Boundary terms in a cluster bound for the Hubbard model with exchange on the Lieb lattice at n = 1

Spin-½ electrons move on an infinite two-dimensional lattice with sites A, B and C in each cell. Each cell's bonds, with the far end's cell offset in brackets, are A–B, A–C, B–A(1,0), C–A(0,1). Coordination numbers are 4 for A, and 2 for B and C.

  H = Σ_bonds [−t T_ij + J S_i·S_j] + Σ_sites (U/2) q_i²,

with T_ij = Σ_σ (c†_iσ c_jσ + h.c.), q_i = n_i − 1 and S_i the spin at i. Here t = 1, J = 0.4 and U = 8. There is n = 1 electron per site, and e is the ground-state energy per site.

Take the cluster A00 B00 C00 A01 A10, with sites numbered 1 to 5 in that order. Sites are named by position, so B10 is site B of cell (1,0). Which equalities between the means of equivalent operators raise its lower bound on e most, starting from equal weights?

Bounds are rounded outwards (lower ones down, upper ones up). Gaps and percentages come from the printed numbers.

Averaging a ground state over the lattice's symmetries keeps its energy and gives equivalent terms equal means. The equivalent sites are B ~ C. So if a cluster operator h has the same total coefficient, for each type of term, as one cell of H, then 3e = ⟨h⟩, which is at least the lowest level λ of h over all sectors of particle number and Sᶻ. Particle–hole symmetry makes a chemical potential unnecessary. A cluster's means refer to the lowest state of h, or to a mixture if there are several. The cluster has the bonds 12 13 25 34. Equal weights give
  h = −(T_12 + T_13 + T_25 + T_34) + (4/3)(q_1² + q_4² + q_5²) + 4(q_2² + q_3²) + 0.4(S_1·S_2 + S_1·S_3 + S_2·S_5 + S_3·S_4),
and e ≥ −0.8805. The largest sector has 100 states. Some of the means that should agree are (uncertified)
  q_1² 0.127, q_4² 0.091;
  T_12 0.727, T_25 0.990;
  S_1·S_2 −0.306, S_2·S_5 −0.506.

Upper bounds come from trial states. Uncorrelated sites, filled at random so as to minimize just the on-site terms, have energy 0. A Hartree–Fock state (local spins up to 0.47, a net spin of 0.17 per site) gives e ≤ −0.4450. Separate strips holding 15/16 of the bonds, in matrix-product states of bond dimension 120, give e ≤ −0.5124. A gap is the distance from a lower bound to −0.5124, relative to the energy 0.5124 gained over the uncorrelated sites.

If operators F and G are equivalent in the lattice, a multiple of F − G may be added to h, and the best one forces ⟨F⟩ = ⟨G⟩. Below, operators are averaged over the permutations generated by (2 3)(4 5). We write X_ij = Σ_σ (c†_iσ c_jσ + h.c.)(n_i,−σ − ½) and Y_ij = Σ_σ (c†_iσ c_jσ + h.c.)(n_i,−σ − n_j,−σ)². For the five types of operator whose means disagree most, among simple ones on up to three orbitals, imposing just the most violated relation gives
  Y_25 − Y_12, with mean 0.293: e ≥ −0.8662;
  T_25 − T_12, with mean 0.263: e ≥ −0.8681;
  S_1·S_2 − S_2·S_5, with mean 0.200: e ≥ −0.8544;
  q_1² T_25 − q_4² T_13, with mean 0.054: e ≥ −0.8619;
  X_14 − X_41, with mean 0.040: e ≥ −0.8753.
Each step below makes such trials and keeps the best, reoptimizing all coefficients. An arrow is a translation, and ~ another symmetry.
step | F | G | their sites | ⟨F⟩, ⟨G⟩ before | both after | lower bound | its rise as a share of the starting gap
1 | S_1·S_2 | S_2·S_5 | A00 B00 ~ B00 A10 | −0.306, −0.506 | −0.391 | −0.8544 | 7.1%
2 | q_4² S_1·S_3 | q_1² S_2·S_5 | A01 A00 C00 ~ A00 B00 A10 | −0.001, −0.035 | −0.023 | −0.8178 | 10%
3 | Y_25 | Y_12 | B00 A10 ~ A00 B00 | 0.816, 0.643 | 0.715 | −0.8099 | 2.1%
4 | q_1² | q_4² | A00 → A01 | 0.123, 0.107 | 0.119 | −0.8044 | 1.5%
5 | T_25 | T_12 | B00 A10 ~ A00 B00 | 0.791, 0.787 | 0.788 | −0.8040 | 0.1%

At step 2 the largest mismatch, 0.088 between Y_25 and Y_12, would have gained 0.0020, against 0.0366 for the one kept. Steps 2 and 3 bring in operators that h did not contain. Rounded to three decimals, the final certificate adds to h
  0.255(S_1·S_2 − S_2·S_5) + 1.03(q_4² S_1·S_3 − q_1² S_2·S_5) + 0.174(Y_25 − Y_12) + 2.166(q_1² − q_4²) + 0.446(T_25 − T_12).
With 0, 1, 2, … electrons the lowest levels are about 12.00, 6.44, 1.37, −1.93, −2.412, −2.412, −2.412, −1.93, 1.37, 6.44, 12.00. The proved minimum gives e ≥ −2.4122/3 ≥ −0.8041. A separate certificate, not shown, has less rounded coefficients, and its own minimum over all particle numbers gives −0.8040.

Optimizing the weights of H's terms imposes 3 relations and gives −0.8047. Whole families, with P_ij = c†_i↑ c†_i↓ c_j↓ c_j↑ + h.c., add to that:
family | more relations | lower bound | share of that gap closed
+ q_k² S_i·S_j | 1 | −0.8041 | 0.2%
+ q_k² T_ij | 1 | −0.8046 | 0.03%
+ the families on up to two orbitals together | 5 | −0.8046 | 0.03%
+ the families on up to three orbitals together | 7 | −0.8040 | 0.2%
The single families' largest mismatches at the optimized weights are q_4² S_1·S_3 −0.027 against q_1² S_2·S_5 −0.031; q_1² T_25 0.104 against q_4² T_13 0.099.
The families X_ij, q_i² q_j², q_i q_j, P_ij and Y_ij, with five relations in all, gain next to nothing alone and have no row. The last row took 0.1 s from a warm start, and the five chosen relations reach 100% of its gain over their starting point.

The gap 0.2916 of the best bound splits among the terms of H by the difference of their uncertified means:
term | coefficient per site | mean in the bound | in the best trial state | part of the gap
q_i² on A | 4/3 | 0.1188 | 0.0973 | −0.029
q_i² on B and C | 8/3 | 0.1114 | 0.0520 | −0.158
T_ij | −4/3 | 0.7872 | 0.4663 | 0.428
S_i·S_j | 8/15 | −0.3932 | −0.2982 | 0.051

Result: −0.8040 ≤ e ≤ −0.5124, a gap of 57%. The lower bound comes from the separate certificate for step 5. The best mean-field energy found, −0.4450, is too high by 0.0674 to 0.3590.